Thermal correlation of the spin-½ Kitaev model on the star (3.12.12) lattice at T = 4

The infinite star (3.12.12) lattice has sites A to F in each cell (x,y). With a bare letter meaning cell 0, the bonds of type 1 are the translates of A–B, C–D and E–F; those of type 2 are the translates of A–C, B–E(−1,0) and D–F; those of type 3 are the translates of A–F(0,−1), B–C and D–E. Each site has Pauli matrices X, Y, Z, and H is the sum of XᵢXⱼ over bonds of type 1, YᵢYⱼ over bonds of type 2 and ZᵢZⱼ over bonds of type 3. Bound ⟨X₁X₂⟩, where spin 1 is on A and spin 2 is on B, in any equilibrium state at temperature T = 4 that has all of H's symmetries.

Bounds are rounded outwards (lower ones down, upper ones up), unless marked "about". Gaps come from the printed numbers.

In equilibrium no local operator a can lower the free energy, which gives the energy–entropy balance ⟨a†[H,a]⟩/T ≥ ⟨a†a⟩ ln(⟨a†a⟩/⟨aa†⟩). The right side is convex, and so at least its tangent (1 + t)⟨a†a⟩ − c⟨aa†⟩ whenever c ≥ eᵗ.

Number the nearby sites 3 = C, 4 = F(0,−1), 5 = E(−1,0). Then [H, X₁] = −2iZ₁Y₃ + 2iY₁Z₄ and [H, Z₁] = −2iY₁X₂ + 2iX₁Y₃, and so on. Symmetry, with complex conjugation, reduces the averages needed below to m₁ = ⟨X₁X₂⟩, m₂ = ⟨Z₁Z₂⟩, m₃ = ⟨Z₁Z₄⟩ and m₄ = ⟨Z₂Z₄⟩. Each inequality is scaled to whole numbers.

For a lower bound:
a = −iY₂ + X₁Z₂ − iY₁ + Z₁X₂ has ⟨a†a⟩ = 4 − 4m₁ + 8m₂, ⟨aa†⟩ = 4 + 4m₁ and ⟨a†[H,a]⟩ = 8 − 16m₁ + 8m₂ − 8m₃ − 8m₄, and with t = 1, c = 11/4 gives 5 + 15m₁ − 14m₂ − 2m₃ − 2m₄ ≥ 0.
a = −iY₂ + X₁Z₂ + iY₁ − Z₁X₂ has ⟨a†a⟩ = 4 − 4m₁ − 8m₂, ⟨aa†⟩ = 4 + 4m₁ and ⟨a†[H,a]⟩ = 8 − 16m₁ − 8m₂ − 8m₃ + 8m₄, and with t = 1, c = 11/4 gives 5 + 15m₁ + 14m₂ − 2m₃ + 2m₄ ≥ 0.
Added with weights 1, 1, these make 10 + 30m₁ − 4m₃ ≥ 0. As no m exceeds 1 in size, m₁ ≥ −7/15, about −0.467.

For an upper bound:
a = −iY₂ − X₁Z₂ has ⟨a†a⟩ = 2 + 2m₁, ⟨aa†⟩ = 2 − 2m₁ and ⟨a†[H,a]⟩ = −4 − 8m₁ − 4m₃, and with t = 0, c = 1 gives −1 − 6m₁ − m₃ ≥ 0.
As no m exceeds 1 in size, m₁ ≤ 0.

Imposing this for every a on k connected sites, at 12 equally spaced t up to ±1.1, with stationarity and positive density matrices on k + 1 sites, is a semidefinite program. Gaps are relative to the size of a 14-site cluster's uncertified −0.23.
k | shapes of k sites | unknown averages | m₁ ≥ | m₁ ≤ | gap | time
1 | 1 | 4 | −1.000 | 0.005 | 437% | 0.1 s
2 | 2 | 7 | −0.359 | −0.141 | 95% | 0.2 s
3 | 2 | 66 | −0.279 | −0.167 | 49% | 1 s

At k = 3, the range is [−0.578, 0.578] without the balance inequalities, [−0.575, −0.158] with only the negative t, [−0.279, −0.137] with only the positive t, and [−0.279, −0.166] with four t up to ±0.9. Leaving out stationarity changes neither end by as much as 0.001. At other temperatures, with the t spaced to suit, it is [−0.067, −0.057] at T = 16, [−0.137, −0.105] at T = 8, [−0.469, −0.220] at T = 2 and [−0.578, −0.253] at T = 1.